Conditions for an energy difference from 2-RDM bounds: 8 electrons in 7 orbitals of the cation N=N[CH+]F with its N1–N2 bond stretched to 1.55 Å

The cation CH₂FN₂⁺ (SMILES N=N[CH+]F, with its heavy atoms numbered from the left), with its N1–N2 bond stretched from 1.16 to 1.55 Å. Bond lengths in Å: N2–C 1.25. We keep 8 electrons in 7 localized RHF/6-31G orbitals, and freeze the other 22. Filled in the mean field: 1 = σ(N2–C), 2 = σ(N1–N2), 3 = π(N2–C), 4 = π(N1–N2). Empty: 5 = π*(N1–N2), 6 = π*(N2–C), 7 = σ*(N2–C).

H = Σ h_pq E_pq + ½ Σ (pq|rs)(E_pq E_rs − δ_qr E_ps), where E_pq = a_p†a_q + b_p†b_q, and a and b annihilate up and down electrons. Our bounds are for this finite model, defined by these rounded integrals, with h_pq = h_qp, (pq|rs) = (qp|rs) = (rs|pq) and all others zero. Repulsion integrals under 15 were replaced by their mean field. All energies are in millihartree.
h11 = −5185, h22 = −4643, h33 = −4256, h44 = −3974, h55 = −3592, h66 = −3412, h77 = −3498, h12 = −158, h14 = −18, h16 = 15, h17 = −542, h23 = −21, h26 = 85, h27 = 45, h34 = 1, h36 = −639, h45 = 714, h56 = 1, h57 = 10, h67 = −21
(11|11) = 822, (11|22) = 447, (11|33) = 596, (11|44) = 466, (11|55) = 404, (11|66) = 539, (11|77) = 731, (22|22) = 689, (22|33) = 474, (22|44) = 519, (22|55) = 515, (22|66) = 376, (22|77) = 427, (33|33) = 562, (33|44) = 436, (33|55) = 386, (33|66) = 489, (33|77) = 557, (44|44) = 490, (44|55) = 488, (44|66) = 357, (44|77) = 428, (55|55) = 553, (55|66) = 318, (55|77) = 375, (66|66) = 532, (66|77) = 554, (77|77) = 715
(12|12) = 15, (13|13) = 81, (14|14) = 45, (15|15) = 31, (16|16) = 27, (17|17) = 155, (23|23) = 41, (24|24) = 53, (25|25) = 26, (26|26) = 27, (27|27) = 20, (34|34) = 17, (36|36) = 139, (37|37) = 32, (45|45) = 180, (47|47) = 18, (57|57) = 17, (67|67) = 44
(11|12) = −15, (11|17) = 69, (11|23) = −19, (11|27) = 29, (11|36) = 50, (11|45) = −177, (22|12) = 20, (22|17) = 94, (22|23) = 17, (22|26) = −33, (22|27) = −50, (22|36) = 139, (22|45) = −44, (33|12) = 15, (33|17) = 71, (33|36) = 85, (33|45) = −137, (44|12) = 17, (44|17) = 90, (44|26) = −18, (44|27) = −15, (44|36) = 101, (44|45) = −52, (55|17) = 80, (55|26) = −19, (55|27) = −19, (55|36) = 91, (55|45) = 42, (66|17) = −17, (66|23) = −16, (66|27) = 22, (66|36) = −27, (66|45) = −104, (77|12) = −16, (77|17) = 26, (77|23) = −16, (77|27) = 27, (77|45) = −155
(12|17) = 23, (12|36) = 26, (12|45) = −19, (13|23) = 29, (13|26) = 28, (13|36) = 15, (13|37) = 15, (13|67) = 50, (14|15) = −36, (14|24) = 26, (14|25) = −19, (14|47) = 21, (14|57) = −24, (15|24) = −25, (15|47) = −20, (15|57) = 20, (16|23) = 17, (16|37) = 28, (17|26) = −17, (17|27) = −22, (17|36) = 112, (17|45) = −54, (23|26) = 26, (23|36) = 15, (24|25) = −17, (26|36) = −16, (26|67) = 16, (27|36) = −22, (36|45) = −42, (47|57) = −16

Let Δ be the energy of the lowest triplet with 8 electrons less that of the lowest singlet with 8, which is a spin gap within these orbitals. The difference of two lower bounds only estimates Δ. A rigorous window takes each lower bound against the other state's upper bound, so its width is the sum of the two gaps. Which conditions narrow it? The variational 2-RDM (two-electron reduced density matrix) lower bound, or bootstrap, is a semidefinite program. Its unknowns are the one- and two-body moments (expectation values), and it minimizes ⟨H⟩ under conditions that the true state meets. The moments that it finds, the minimizer, need not be those of any state. They can be taken real, and averaged over spin rotations. For an open shell, averaging over rotations makes the program smaller but the bound weaker. We start with the sum rules ⟨N⟩ = 8, ⟨E_pq N⟩ = 8⟨E_pq⟩ and ⟨S²⟩ = 0 for the singlet, or ⟨N⟩ = 8, ⟨E_pq N⟩ = 8⟨E_pq⟩ and ⟨S²⟩ = 2 for the triplet, and with ⟨O†O⟩ ≥ 0 for every O that removes two electrons (the P condition), adds two (Q) or moves one (G). At each step we try further conditions, going on to larger ones, up to a limit, if none gains much. We shortlist them by their results, and from that list keep for both states the cheapest that narrows the window at least three quarters as much as the best. Where a cost differs between the states we give the larger.

For orbital 1, say, n1 = E11, m1 = 2 − n1, q1 = n1 − 1, S1 is its spin, and z1, s1 and d1 project on zero, single and double occupation. Numbers are computed in floating point unless they are called proved. Proved bounds are rounded outwards. Unproved energies and gains can be off by 1 in their last digit, as we round them so that they add up. Working uses the printed numbers, an expectation value given without working uses the unrounded moments, and a 0 may be a small number rounded.

The upper bounds come from trial states. Their main configurations are given as the number of electrons in each orbital, with their weights rounded down.
With 8 electrons, the lowest singlet eigenvector is at −22422.578, with 2222000 85.3%, 2220200 10.1%, 2202020 1.7%, 2221100 0.81%, 1212011 0.61%, 2200220 0.23%.
With 8 electrons, the lowest triplet eigenvector is at −22330.243, with 2221100 96.2%, 2201120 2.1%, 1211111 0.71%, 0221102 0.22%, 2211110 0.11%, 1221101 0.09%.
They put Δ at 92.335.

Step 1. P, Q and G leave gaps of 7.124 and 15.474. So the difference of the two lower bounds has an error of −8.350, and the window on Δ has width 22.598.

We look at the singlet. We show a few of the moments, rounded, in units of 10⁻⁴. We mostly pick ones that differ a lot from the trial state's, or that a test below depends on.
moment | meaning | trial state | minimizer
z1 | σ(N2–C) empty | 25 | 47
m3n5 | holes in π(N2–C) times electrons in π*(N1–N2) | 138 | 787
m4n6 | holes in π(N1–N2) times electrons in π*(N2–C) | 139 | 780
n5n6 | electrons in π*(N1–N2) times electrons in π*(N2–C) | 139 | 833
S1·S6 | spin correlation of σ(N2–C) and π*(N2–C) | 17 | 32
E53E64 | electrons from π(N2–C) to π*(N1–N2) and from π(N1–N2) to π*(N2–C) | −279 | −1382
E71E63 | electrons from σ(N2–C) to σ*(N2–C) and from π(N2–C) to π*(N2–C) | −1501 | −1658
Against the trial state, the minimizer changes the terms of H that move no electrons by +9.65. Among the others, it saves most on moving two electrons from σ(N2–C) and π(N2–C) to π*(N2–C) and σ*(N2–C) (−4.25), then two electrons from π(N2–C) and π(N1–N2) to π*(N1–N2) and π*(N2–C) (−2.75), then a pair from σ(N2–C) to σ*(N2–C) (−2.16).
With K = n5 + n6 + n7 electrons excited, ⟨K(K − 1)⟩/⟨K⟩ would be 1 for double excitations alone. It is 1.08 in the trial state and 1.63 in the minimizer, whose excitations come in larger bunches.

To find the numbered tests, we scan thousands of simple inequalities at the minimizer, and pick a few that it breaks, favouring short ones with a large estimated gain. For contrast, we sometimes add one that it meets.

(1) The spin of π*(N2–C) can couple to σ(N2–C) only while that holds one electron, and S1·S6 is −¾ in a singlet and ¼ in a triplet. So S1·S6 ≤ ¼ s1.
⟨¼ s1 − S1·S6⟩ = ¼(76) − 32 = −13, which is impossible. The trial state gives 6.3.

We look at the triplet. The unit is now 10⁻³.
moment | meaning | trial state | minimizer
s4 | π(N1–N2) singly occupied | 999 | 882
s5 | π*(N1–N2) singly occupied | 999 | 886
m3n6 | holes in π(N2–C) times electrons in π*(N2–C) | 97 | 178
S3·S4 | spin correlation of π(N2–C) and π(N1–N2) | 0 | 25
E54² | a pair from π(N1–N2) to π*(N1–N2) | −1 | −67
Against the trial state, the minimizer changes the terms of H that move no electrons by +31.33. Among the others, it saves most on moving a pair from π(N1–N2) to π*(N1–N2) (−11.98), then a pair from π(N2–C) to π*(N2–C) (−11.00), then two electrons from σ(N2–C) and π(N2–C) to π*(N2–C) and σ*(N2–C) (−5.81).

(2) An odd number of electrons in π(N2–C), π(N1–N2) and π*(N2–C) leaves a net spin. With Y = m3 − q4 − n6 and T = S3 − S4 + S6, Y + 2Tz is odd, so its square is at least 1, and averaging over rotations gives 3Y² + 4T² ≥ 3.
⟨Y²⟩ = ⟨1 + m3 + n6 + 2 z3 − s4 + 2 d6 − 2 m3q4 − 2 m3n6 + 2 q4n6⟩ = 1000 + 102 + 102 + 2(39) − 882 + 2(40) − 2(2) − 2(178) + 2(0) = 120
⟨T²⟩ = ⟨¾ s3 + ¾ s4 + ¾ s6 − 2 S3·S4 + 2 S3·S6 − 2 S4·S6⟩ = ¾(25) + ¾(882) + ¾(22) − 2(25) + 2(−4) − 2(25) ≈ 589
⟨3Y² + 4T² − 3⟩ = 3(120) + 4(589) − 3000 = −284, which is impossible. The trial state gives 26.7.

(3) The spin of π(N1–N2) can couple to π(N2–C) only while that holds one electron. So S3·S4 ≤ ¼ s3.
⟨¼ s3 − S3·S4⟩ = ¼(25) − 25 = −18.75, which is impossible. The trial state gives 2.2.

Erdahl's T1 condition is ⟨O†O + OO†⟩ ≥ 0 for any sum O of products of three annihilators. The three-body terms cancel. T2 is like T1, but for products of a creator followed by two annihilators. Braces limit O to some orbitals. Three sets in braces give the orbitals for each of O's three factors. Doublet or quartet limits O to that spin. We can ask that a few orbitals have a positive reduced density matrix, with only the electron numbers and spins that the other orbitals can complete. Its higher moments are new unknowns, shared with any other condition on those orbitals.
A condition's cost is its number of Lagrange multipliers: one for an equation or inequality, and r(r + 1)/2 for each spin block with r rows, which makes 3724 for P, Q and G. Its gain is the rise in the bound when we add it and solve again.
To search for good orbitals for a type of condition, we estimate the gains of many choices for one state, solve with up to three of the most promising, and list the best for that state. Other candidates may just take the orbitals of a numbered test. In all we solve with 16 conditions, and list 10.
condition | cost | singlet's gain | triplet's gain | error | width
(3) alone | 1 | 0.013 | 2.044 | −6.319 | 20.541
(2) alone | 1 | 0.000 | 1.940 | −6.410 | 20.658
density matrix of {1,6} | 15 | 0.084 | 0.140 | −8.294 | 22.374
(1) for every choice of orbitals | 42 | 0.089 | 5.949 | −2.490 | 16.560
(3) for every choice of orbitals | 42 | 0.089 | 5.949 | −2.490 | 16.560
quartet T2 on {1,6,7} | 45 | 0.011 | 0.276 | −8.085 | 22.311
density matrix of {3,4,6} | 105 | 0.280 | 4.017 | −4.613 | 18.301
quartet T2 on {3,4,5}†{3,5,6}{4,5,6} | 171 | 0.979 | 0.000 | −9.329 | 21.619
T2 on {4,5}†{1,3}{6,7} | 172 | 0.030 | 6.542 | −1.838 | 16.026
T1 on {1,3}{4,5}{6,7} | 172 | 0.075 | 7.689 | −0.736 | 14.834
We keep (1) for every choice of orbitals, and the gaps become 7.035 and 9.525.

Step 2. The triplet has the larger gap. The unit is now 10⁻⁴.
moment | meaning | trial state | minimizer
q4 | excess electrons in π(N1–N2) | 10 | 422
q5 | excess electrons in π*(N1–N2) | −4 | −310
s4 | π(N1–N2) singly occupied | 9986 | 9491
q5n6 | excess electrons in π*(N1–N2) times electrons in π*(N2–C) | −1 | 326
E71E63 | electrons from σ(N2–C) to σ*(N2–C) and from π(N2–C) to π*(N2–C) | −1517 | −1816

The negative eigenvalues of the whole T1 matrix, over spin orbitals, add up to −2001 in those units, with most weight on products of the orbitals 355 (13%), 446 (13%), 346 (8%) and 147 (6%). Those of T2 add up to −6082, led by 6†55 (5%), 5†46 (4%), 4†35 (4%) and 6†17 (3%).

(4) An orbital that is empty or doubly occupied acts as a spin ½ (Anderson's pseudospin), which adding a pair flips. W = ¼[(n5 − 1)(n6 − 1) − (E56² + E65²)] is a product of the pseudospins of π*(N1–N2) and π*(N2–C). It is ¼ or −¾ if neither is singly occupied, and otherwise 0. So W ≤ ¼(1 − s5).
⟨¼(1 − s5) − W⟩ = ⟨¼ + ¼ q5 − ¼ s5 − ¼ q5n6 + ½ E65²⟩ = 2500 + ¼(−310) − ¼(9606) − ¼(326) + ½(−17) = −69, which is impossible. The trial state gives 1.4.

T2′ extends T2 by letting each of its two squares add its own single annihilators, on any of the same orbitals, to O.
We solve with 26 conditions, and list 11.
condition | cost | singlet's gain | triplet's gain | error | width
(4) alone | 1 | 0.000 | 0.078 | −2.412 | 16.482
density matrix of {5,6} | 15 | 0.000 | 0.081 | −2.409 | 16.479
quartet T2 on {1,6,7} | 45 | 0.032 | 0.379 | −2.143 | 16.149
T2 on {1,4,5}†{1,7}{1,7} | 84 | 0.730 | 1.559 | −1.661 | 14.271
density matrix of {1,4,7} | 105 | 0.287 | 0.865 | −1.912 | 15.408
quartet T2 on {3,4,5}†{3,5,6}{4,5,6} | 171 | 0.961 | 0.000 | −3.451 | 15.599
quartet T2 on {2,3,6,7}†{3,7}{1,4,7} | 210 | 0.185 | 0.871 | −1.804 | 15.504
T1 on {1,4,5,7} | 220 | 1.177 | 2.017 | −1.650 | 13.366
T2′ on {4,5}†{1,7}{1,4,7} | 321 | 0.806 | 1.652 | −1.644 | 14.102
T2 on {1,4,7}†{1,7}{4,5} | 378 | 0.819 | 2.482 | −0.827 | 13.259
T1 on {6,7}{1,2,3,6}{1,2,3,7} | 573 | 1.172 | 1.750 | −1.912 | 13.638
We keep T1 on {1,4,5,7}, and the gaps become 5.858 and 7.508.

Step 3. The triplet has the larger gap.
moment | meaning | trial state | minimizer
q4 | excess electrons in π(N1–N2) | 10 | 321
q5 | excess electrons in π*(N1–N2) | −4 | −215
s4 | π(N1–N2) singly occupied | 9986 | 9618
q5n6 | excess electrons in π*(N1–N2) times electrons in π*(N2–C) | −1 | 346
E61E73 | electrons from σ(N2–C) to π*(N2–C) and from π(N2–C) to σ*(N2–C) | 149 | −56

(5) W = ¼[(n5 − 1)(n6 − 1) + (E56² + E65²)] is a product of the pseudospins of π*(N1–N2) and π*(N2–C). It is ¼ or −¾ if neither is singly occupied, and otherwise 0. So W ≤ ¼(1 − s5).
⟨¼(1 − s5) − W⟩ = ⟨¼ + ¼ q5 − ¼ s5 − ¼ q5n6 − ½ E65²⟩ = 2500 + ¼(−215) − ¼(9705) − ¼(346) − ½(−2) = −65.5, which is impossible. The trial state gives 1.4.

(6) Let T = S2 + S6 + S7, the spin of σ(N1–N2), π*(N2–C) and σ*(N2–C), and X = s6 − s2 − s7. If just 6 is singly occupied, X = 1 and a spin is left over, so T² ≥ ¾. Otherwise X ≤ 0. So T² ≥ ¾X.
⟨T² − ¾X⟩ = ⟨(3/2) s2 + (3/2) s7 + 2 S2·S6 + 2 S2·S7 + 2 S6·S7⟩ = (3/2)(36) + (3/2)(74) + 2(0) + 2(−9) + 2(−44) = 59, so it holds. The trial state gives 108.

We solve with 26 conditions, and list 11. From a long list like this one we also drop some at random, but never the best of all for that state.
condition | cost | singlet's gain | triplet's gain | error | width
(6) alone | 1 | 0.000 | 0.000 | −1.650 | 13.366
(5) alone | 1 | 0.000 | 0.062 | −1.588 | 13.304
density matrix of {5,6} | 15 | 0.000 | 0.071 | −1.579 | 13.295
T2 on {5,6} | 39 | 0.000 | 0.068 | −1.582 | 13.298
density matrix of {1,6,7} | 105 | 0.181 | 0.573 | −1.258 | 12.612
T1 on {1,6}{3,7}{3,4,7} | 157 | 0.093 | 0.944 | −0.799 | 12.329
quartet T2 on {3,4,5,6} | 300 | 0.768 | 0.000 | −2.418 | 12.598
T2 on {1,6,7} | 423 | 0.034 | 0.434 | −1.250 | 12.898
quartet T2 on {1,2,4,6,7}†{1,6,7}{3,6,7} | 465 | 0.154 | 0.932 | −0.872 | 12.280
T1 on {1,3,4,6,7} | 875 | 0.958 | 2.294 | −0.314 | 10.114
T2′ on {1,2,3,6,7}†{1,7}{1,6,7} | 1395 | 0.554 | 1.192 | −1.012 | 11.620
We keep T1 on {1,3,4,6,7}, and the gaps become 4.900 and 5.214.

Step 4. The triplet has the larger gap.
moment | meaning | trial state | minimizer
s4 | π(N1–N2) singly occupied | 9986 | 9700
s5 | π*(N1–N2) singly occupied | 9991 | 9735
S3·S5 | spin correlation of π(N2–C) and π*(N1–N2) | 2 | 62
S5·S6 | spin correlation of π*(N1–N2) and π*(N2–C) | −3 | 59
E71E63 | electrons from σ(N2–C) to σ*(N2–C) and from π(N2–C) to π*(N2–C) | −1517 | −1652

(7) This tests the amplitude for moving an electron from σ(N1–N2) to π(N2–C) with the T2 operators u = E53a6, v = E56a3 and w = E52a6, writing (u,v) for ⟨u†v + vu†⟩.
(u,u) = ⟨½ m3 + ½ n6 + ½ m3q5 − ½ m3n6 − ½ q5n6 − 2 S3·S5⟩ = ½(692) + ½(690) + ½(64) − ½(1097) − ½(40) − 2(62) = 30.5
(v,v) = ⟨½ m3 + ½ n6 + ½ m3q5 − ½ m3n6 − ½ q5n6 − 2 S5·S6⟩ = ½(692) + ½(690) + ½(64) − ½(1097) − ½(40) − 2(59) = 36.5
(w,w) = ⟨½ m2 + ½ n6 + ½ m2q5 − ½ m2n6 − ½ q5n6 − 2 S2·S5⟩ = ½(66) + ½(690) + ½(12) − ½(76) − ½(40) − 2(10) = 306
(u,v) = ⟨−¼ m3 − ¼ n6 − ¼ m3q5 + ¼ m3n6 + ¼ q5n6 + S3·S5 − S3·S6 + S5·S6⟩ = −¼(692) − ¼(690) − ¼(64) + ¼(1097) + ¼(40) + 62 − (−38) + 59 ≈ 82
(u,w) = ⟨½ E32n6 + E52E35⟩ = ½(180) + (−11) = 79
(v,w) = ⟨−½ E52E35 + ½ E62E36⟩ = −½(−11) + ½(−106) = −47.5
For O = 3u − 3v − w, (O,O) = 9(30.5) + 9(36.5) + 306 − 18(82) − 6(79) + 6(−47.5) = −1326, which is impossible. The trial state gives 535.

We solve with 24 conditions, and list 11.
condition | cost | singlet's gain | triplet's gain | error | width
(7) with any coefficients | 6 | 0.000 | 0.173 | −0.141 | 9.941
T2 on {5}†{6}{2,3} | 13 | 0.000 | 0.184 | −0.130 | 9.930
T2 on {3,4,5} | 423 | 0.222 | 0.041 | −0.495 | 9.851
T2 on {3,5,6} | 423 | 0.001 | 0.123 | −0.192 | 9.990
density matrix of {1,2,3,7} | 902 | 0.458 | 0.801 | +0.029 | 8.855
quartet T2 on {1,2,4,5,7}†{1,3,6,7}{2,3,6,7} | 1275 | 0.221 | 0.481 | −0.054 | 9.412
T1 on {1,3,6}{1,6,7}{1,2,3,4,7} | 1312 | 0.591 | 0.881 | −0.024 | 8.642
T2 on {1,4,5,7} | 2380 | 0.546 | 0.472 | −0.388 | 9.096
T1 on {1,2,3,5,6,7} | 2695 | 1.188 | 1.940 | +0.438 | 6.986
T2′ on {1,2,6,7} | 2928 | 0.260 | 0.497 | −0.077 | 9.357
T2′ on {1,2,3,5,6,7}†{6,7}{1,3,7} | 3546 | 0.314 | 0.930 | +0.302 | 8.870
We keep T1 on {1,2,3,5,6,7}, and the gaps become 3.712 and 3.274. The window is narrower, but the two errors cancel less well than before.

Step 5. The singlet has the larger gap.
moment | meaning | trial state | minimizer
m3m4 | holes in π(N2–C) times holes in π(N1–N2) | 136 | 871
m3n5 | holes in π(N2–C) times electrons in π*(N1–N2) | 138 | 917
n5n6 | electrons in π*(N1–N2) times electrons in π*(N2–C) | 139 | 912
E54 | an electron from π(N1–N2) to π*(N1–N2) | 773 | 795
E53E64 | electrons from π(N2–C) to π*(N1–N2) and from π(N1–N2) to π*(N2–C) | −279 | −565
⟨K(K − 1)⟩/⟨K⟩ is 1.62, against 1.08 in the trial state.

(8) This tests the amplitude for moving a pair from π(N1–N2) to π*(N1–N2) with the T2 operators u = E65a5, v = E34a5 and w = E64a4.
(u,u) = ⟨½ n6 + d5 − ½ n5n6⟩ = 911
(v,v) = ⟨m4 − ½ m3m4 + ½ m3n5 − ½ m4n5 − 2 S3·S4⟩ = 59
(w,w) = ⟨1 − m4 − ½ n6 + z4 + ½ m4n6⟩ = 8980
(u,v) = ⟨½ E43E65⟩ = 129
(u,w) = ⟨½ E54²⟩ = −3039
(v,w) = ⟨−½ E53E64 − ½ E63E54⟩ = −203
For O = 3u − v + w, (O,O) = 9(911) + 59 + 8980 − 6(129) + 6(−3039) − 2(−203) = −1364, which is impossible. The trial state gives 1398.

We solve with 12 conditions, and list 9.
condition | cost | singlet's gain | triplet's gain | error | width
T2 on {3,6}†{4,5}{4,5} | 39 | 0.264 | 0.047 | +0.221 | 6.675
T1 on {3,4,5,6,7} | 875 | 0.426 | 0.096 | +0.108 | 6.464
density matrix of {1,4,5,7} | 902 | 0.777 | 0.356 | +0.017 | 5.853
T2 on {3,4,5}†{3,4,5}{4,5,6} | 1074 | 0.441 | 0.043 | +0.040 | 6.502
quartet T2 on {1,4,5,6}†{1,4,5,6,7}{3,4,5,6,7} | 1830 | 0.929 | 0.166 | −0.325 | 5.891
T2 on {3,4,5,6} | 2380 | 0.516 | 0.067 | −0.011 | 6.403
T2′ on {3,4,5,6}†{3,4,5}{3,4,5,6} | 2646 | 0.517 | 0.063 | −0.016 | 6.406
quartet T2 on {1,2,3,7}†{1,3,4,5,6,7}{2,3,4,5,6,7} | 3570 | 0.185 | 0.301 | +0.554 | 6.500
all of T1 | 6958 | 1.776 | 1.423 | +0.085 | 3.787
We keep all of T1, and the gaps become 1.936 and 1.851.

In one more step we find no promising test that differs much from the earlier ones. We solve with 9 conditions, but the one that we would keep narrows the window by only 9%. We stop without it.

For comparison, P, Q and G would leave 0.265 and 0.636 with all of T2′ at a cost of 74781.

For the member of the multiplet with Sz = S, which S₊ annihilates, instead of the average over rotations, P, Q and G alone would cost 10675 and leave an energy gap of 2.523 for the triplet.

For the conditions that we kept, the Lagrange multipliers write H as a constant plus terms with nonnegative expectation values (a sum-of-squares certificate, too long to print). Rounding them and the trial states, checking in exact arithmetic and rounding the result outwards proves −22424.514 ≤ E(singlet) ≤ −22422.577 and −22332.094 ≤ E(triplet) ≤ −22330.242.
So 90.483 ≤ Δ ≤ 94.272.